Ground-state bootstrap of a loop of three Josephson junctions

Superconducting islands 1 and 2 and the ground, 0, are joined by the junctions 1–0, 1–2 (flux phase π/2) and 2–0 (area 2). A junction of the default area, 1, has capacitance C and Josephson energy 3, in units of e²/2C. A further capacitance C joins 1–0. H = 4nᵀc⁻¹n + V, where c is the capacitance matrix in units of C, nⱼ = −i ∂/∂φⱼ counts Cooper pairs, with no cut-off, and
  V = −3 cos φ₁ − 6 cos φ₂ + 3 sin(φ₁ − φ₂).
Bound the ground energy E₀ on both sides.

Bounds, including derived ones, are rounded outwards (lower ones down, upper ones up). Gaps and growth factors come from the printed numbers.

Here c = [3, −1; −1, 3], so the charging energy is 1.5n₁² + n₁n₂ + 1.5n₂². For an angle θ, write i[H, θ] = 2κm with [θ, m] = i, and V′ = i[m, V]. The stationarity of m sin tθ is the recursion 2κt⟨m cos tθ m⟩ = ⟨V′ sin tθ⟩ − ½κt³⟨cos tθ⟩. For instance, at t = 1:
  θ = φ₁: κ = 1.5, m = (3n₁ + n₂)/3, V′ = 3 sin φ₁ + 2 sin φ₂ + 2 cos(φ₁ − φ₂)
    ⟨m cos θ m⟩ = (6 − 3⟨cos φ₁⟩ + 4⟨sin φ₂⟩ − 6⟨cos 2φ₁⟩ − 4⟨cos(φ₁ + φ₂)⟩ + 4⟨cos(φ₁ − φ₂)⟩ + 4⟨sin(2φ₁ − φ₂)⟩)/12
  θ = φ₁ − φ₂: κ = 2, m = 0.5n₁ − 0.5n₂, V′ = 1.5 sin φ₁ − 3 sin φ₂ + 3 cos(φ₁ − φ₂)
    ⟨m cos θ m⟩ = (6⟨cos φ₁⟩ + 3⟨cos φ₂⟩ − 4⟨cos(φ₁ − φ₂)⟩ − 3⟨cos(2φ₁ − φ₂)⟩ − 6⟨cos(φ₁ − 2φ₂)⟩ + 6⟨sin(2φ₁ − 2φ₂)⟩)/16
  θ = φ₂: κ = 1.5, m = (n₁ + 3n₂)/3, V′ = sin φ₁ + 6 sin φ₂ − 2 cos(φ₁ − φ₂)
    ⟨m cos θ m⟩ = (12 − 4⟨sin φ₁⟩ − 3⟨cos φ₂⟩ − 2⟨cos(φ₁ + φ₂)⟩ + 2⟨cos(φ₁ − φ₂)⟩ − 12⟨cos 2φ₂⟩ + 4⟨sin(φ₁ − 2φ₂)⟩)/12

For a real periodic F, H is the local energy ε = (H exp F)/exp F plus a positive form in the operators ∂ⱼ − ∂ⱼF. Take
  F = 0.6 cos φ₁ + 1.2 cos φ₂ − 0.5 sin(φ₁ − φ₂)
  ∂₁F = −0.6 sin φ₁ − 0.5 cos(φ₁ − φ₂)
  ∂₂F = −1.2 sin φ₂ + 0.5 cos(φ₁ − φ₂)
  ε = −1.6 − 2.1 cos φ₁ + 0.6 sin φ₁ − 4.2 cos φ₂ − 0.3 sin φ₂ + 0.27 cos 2φ₁ + 0.36 cos(φ₁ + φ₂) − 0.36 cos(φ₁ − φ₂) + 2 sin(φ₁ − φ₂) + 1.08 cos 2φ₂ − 0.3 sin(2φ₁ − φ₂) − 0.6 sin(φ₁ − 2φ₂) − 0.25 cos(2φ₁ − 2φ₂)
A sum of squares proves ε ≥ −7.45, so E₀ ≥ −7.45. With more harmonics,
  F = 0.77 cos φ₁ − 0.13 sin φ₁ + 1.56 cos φ₂ − 0.6 sin(φ₁ − φ₂) − 0.1 cos 2φ₂ + 0.01 sin(φ₁ − 2φ₂)
  ε = −2.672825 − 1.845 cos φ₁ + 0.746 sin φ₁ − 3.252 cos φ₂ − 0.462 sin φ₂ + 0.432 cos 2φ₁ − 0.15015 sin 2φ₁ + 0.6006 cos(φ₁ + φ₂) − 0.2214 sin(φ₁ + φ₂) − 0.6006 cos(φ₁ − φ₂) + 1.8624 sin(φ₁ − φ₂) + 1.22585 cos 2φ₂ + 0.00385 sin 2φ₂ − 0.078 cos(2φ₁ − φ₂) − 0.462 sin(2φ₁ − φ₂) − 0.077 cos(φ₁ + 2φ₂) + 0.013 sin(φ₁ + 2φ₂) + 0.077 cos(φ₁ − 2φ₂) − 0.894 sin(φ₁ − 2φ₂) − 0.468 cos 3φ₂ − 0.35935 cos(2φ₁ − 2φ₂) + 0.00385 sin(2φ₁ − 2φ₂) + 0.159 sin(φ₁ − 3φ₂) + 0.03 cos 4φ₂ + 0.018 cos(2φ₁ − 3φ₂) − 0.005 sin(φ₁ − 4φ₂) − 0.000275 cos(2φ₁ − 4φ₂)
Now ε ≥ −7.09, so E₀ ≥ −7.09.

At level L, an operator O combines products of up to L of V's exponentials, and of up to L − 1 with one nⱼ. Every state has ⟨O†O⟩ ≥ 0, and the ground state is stationary and has ⟨O†[H, O]⟩ ≥ 0 too. The least and greatest ⟨H⟩ that they allow bound E₀, by exactly checked semidefinite duals. The gap is from the lower bound to the best trial energy, relative to the zero-point energy, E₀ − min V ≈ 3.86.

L | operators | lower, from ⟨O†O⟩ alone | lower | upper | gap | seconds
1 | 9 | −7.02 | −6.97 | none | 0.070 | 0.06
2 | 33 | −6.714 | −6.7015 | −6.08 | 8.8×10⁻⁴ | 0.9

Trial states give E₀ ≤ −6.47 (a product state) and E₀ ≤ −6.6981 (all |nⱼ| ≤ 15). With constraints left out at level 2:

restriction | lower | distance from the best trial energy grows by
no exponential multiplies an nⱼ | −6.750 | ×15
only multiples of one term's angle | −6.7034 | ×1.6
⟨O†[H, O]⟩ ≥ 0 only at level 1, stationarity kept | −6.712 | ×4.1
no new operator uses φ₁ | −6.709 | ×3.2
no new operator uses φ₁ − φ₂ | −6.7058 | ×2.3

The constraints bound other means too. The last two columns are uncertified.

mean of | certified at level 2, with ⟨H⟩ ≤ the trial energy | an optimum of ⟨O†O⟩ ≥ 0 at level 1 | product state
cos φ₁ | [0.6320, 0.6357] | 0.63 | 0.66
sin(φ₁ − φ₂) | [−0.6005, −0.5971] | −0.60 | −0.50
cos φ₂ | [0.8005, 0.8022] | 0.80 | 0.81
n₁² | [0.572, 0.587] | 0.47 | 0.53
n₁n₂ | [−0.2342, −0.2280] | −0.19 | 0 within 10⁻⁴
cos(φ₁ − φ₂) | [0.4571, 0.4601] | 0.46 | 0.44
n₂² | [0.7778, 0.7846] | 0.66 | 0.73

With a flux phase of 0 on junction 1–2 instead, level 2 and a trial state put E₀ in [−7.8329, −7.8291], lower by at least 1.12. With a flux phase of π on junction 1–2 instead, level 2 and a trial state put E₀ in [−4.3206, −4.3163], higher by at least 2.37. The harmonic approximation min V + ½Σω, with min V ≈ −10.561 and ω ≈ 3.51, 4.67, gives −6.471, which is provably too high.